Barta bounds for the 3dπ level of an electron and the charges 3 and −2 at R = 2.5

An electron in ℝ³ has H = −½Δ − 3/r_A + 2/r_B in atomic units, with A and B fixed 2.5 apart. With ξ = (r_A+r_B)/2.5 and η = (r_B−r_A)/2.5, 3dπ is ρe^(iφ)f(ξ)g(η), in cylindrical ρ and φ, where f has no node and g has one node. We enclose its energy E without any integral.

Bounds are rounded outwards (lower ones down, upper ones up). Gaps come from the printed bounds.

For E = −(8/25)p², 2r_Ar_B(H−E) acts on fg as the sum of
X = −(ξ²−1)∂² − 4ξ∂ + p²(ξ²−1) − 2.5ξ and Y = −(1−η²)∂² + 4η∂ + p²(1−η²) − 12.5η.
X's lowest eigenvalue α and Y's second β grow with p and cancel at 3dπ, so α + β ≥ 0 at some p proves E ≥ −(8/25)p². Barta's inequality, applied between the nodes, keeps them within the ranges of Xf/f and Yg/g for trial functions with the right numbers of nodes. These ratios have poles unless Xf and Yg vanish at the nodes.

From below, take p = 0.437, t = (ξ−1)/(ξ+1) in [0,1), and f = (ξ+1)^(0.87) e^(−0.437ξ)h(t). Then Xf/f has the term (0.874×2.87 − 2.5)ξ ≥ 0.00838, and the rest is −2.5004 − 1.6269t − [t(1−t)²h″ + (2 − 2.008t − 1.74t²)h′]/h. Put h = exp(∫v dt) with v = 0.36. That makes the rest
−3.2204 − 1.0336t + 0.8856t² − 0.1296t³,
whose turning and end values are −3.2204 at t = 0, −3.5545 at 0.69 and −3.4980 at 1. Adding the ξ term's 0.00838, α ≥ −3.547.
Put g = (η−0.58)exp(∫v dη) with v = ℓ + (η−0.58)(−0.37 + 0.16η − 0.06η²), where ℓ ≈ 1.7480 has the least degree that makes Yg vanish at 0.58. Then Yg/g = 0.1910 − 12.5η − 0.1910η² − (1−η²)(3.3892 − 1.4270η + 0.7988η² − 0.4158η³ + 0.0935η⁴ − 0.0234η⁵ + 0.0036η⁶) + 4η(1.9626 − 0.4628η + 0.1948η² − 0.06η³) − (−6.7677 − 3.1761η + 0.62η² − 0.32η³ + 0.12η⁴), the last bracket coming from differentiating the factor (η−0.58). That is
3.5695 − 0.0463η − 0.0718η² + 0.0880η³ + 0.3453η⁴ − 0.3924η⁵ + 0.0899η⁶ − 0.0234η⁷ + 0.0036η⁸,
whose turning and end values are 4.3107 at η = −1, 3.5497 at 0.46, 3.5668 at 0.90 and 3.5624 at 1. So β ≥ 3.549, α + β ≥ 0.002, and E ≥ −(8/25)(0.437)² ≥ −0.06112. Here and below, coefficients are shown rounded, but each step and value uses the exact ones.

From above, take p = 0.425, and f = (ξ+1)^(0.94) e^(−0.425ξ)h(t). Then Xf/f has the term (0.85×2.94 − 2.5)ξ ≤ −0.001, and the rest is −2.679 − 1.824t − [t(1−t)²h″ + (2 − 1.82t − 1.88t²)h′]/h. Put h = exp(∫v dt) with v = 0.5. That makes the rest
−3.679 − 1.164t + 1.44t² − 0.25t³,
whose turning and end values are −3.679 at t = 0, −3.934 at 0.46 and −3.653 at 1. Adding the ξ term's −0.001, α ≤ −3.65.
Put g = (η−0.58)exp(∫v dη) with v = ℓ + (η−0.58)(−0.4 + 0.2η − 0.1η²), where ℓ ≈ 1.748 has the least degree that makes Yg vanish at 0.58. Then Yg/g = 0.181 − 12.5η − 0.181η² − (1−η²)(3.405 − 1.527η + 0.988η² − 0.662η³ + 0.170η⁴ − 0.052η⁵ + 0.01η⁶) + 4η(1.980 − 0.516η + 0.258η² − 0.1η³) − (−6.828 − 3.096η + 0.6η² − 0.4η³ + 0.2η⁴)
= 3.604 + 0.044η − 0.428η² + 0.567η³ + 0.218η⁴ − 0.611η⁵ + 0.160η⁶ − 0.052η⁷ + 0.01η⁸,
whose turning and end values are 3.615 at η = −1, 3.341 at −0.75, 3.605 at 0.06 and 3.512 at 1. So β ≤ 3.62, α + β ≤ −0.03, and E ≤ −(8/25)(0.425)² ≤ −0.0578.

At p = 0.437, α's floor −3.547 becomes −4.12 without the coefficient 0.36. At p = 0.437, β's floor 3.549 becomes 1.39 with the node 0.58 at 0.53, 1.78 with the node 0.58 at 0.63, 2.70 without the coefficient −0.37, 3.29 without the coefficient 0.16 and 3.509 without the coefficient −0.06. Without (ξ+1)^(0.87), Xf/f would fall like −0.752ξ and give no bound.

Tuning p, the nodes and the polynomials in the two exponents, of the listed degrees in t and η, gives these bounds on E. It starts from a fit to the finite-difference results below. The slack is how far the floors lie under α and β at the true p.
degrees | lower | upper | gap/(−E) | slack under α, β | time
0, 1 | −0.0727 | −0.0235 | 81% | 0.6, 0.7 | 40 ms
0, 2 | −0.0665 | −0.0398 | 44% | 0.6, 0.1 | 60 ms
1, 3 | −0.0608 | −0.0576 | 5.3% | 0.01, 0.03 | 90 ms
1, 4 | −0.0607 | −0.0585 | 3.6% | 0.01, 0.009 | 90 ms
2, 5 | −0.06047 | −0.06032 | 0.25% | 0.002, 0.002 | 90 ms
3, 7 | −0.060430 | −0.060417 | 0.022% | 0.0001, 0.0002 | 0.2 s
4, 9 | −0.06042732 | −0.06042643 | 0.0015% | 2×10⁻⁵, 2×10⁻⁵ | 0.2 s

Finite differences, uncertified, give E ≈ −0.0604270 and α = −β ≈ −3.571, with g vanishing at η ≈ 0.580.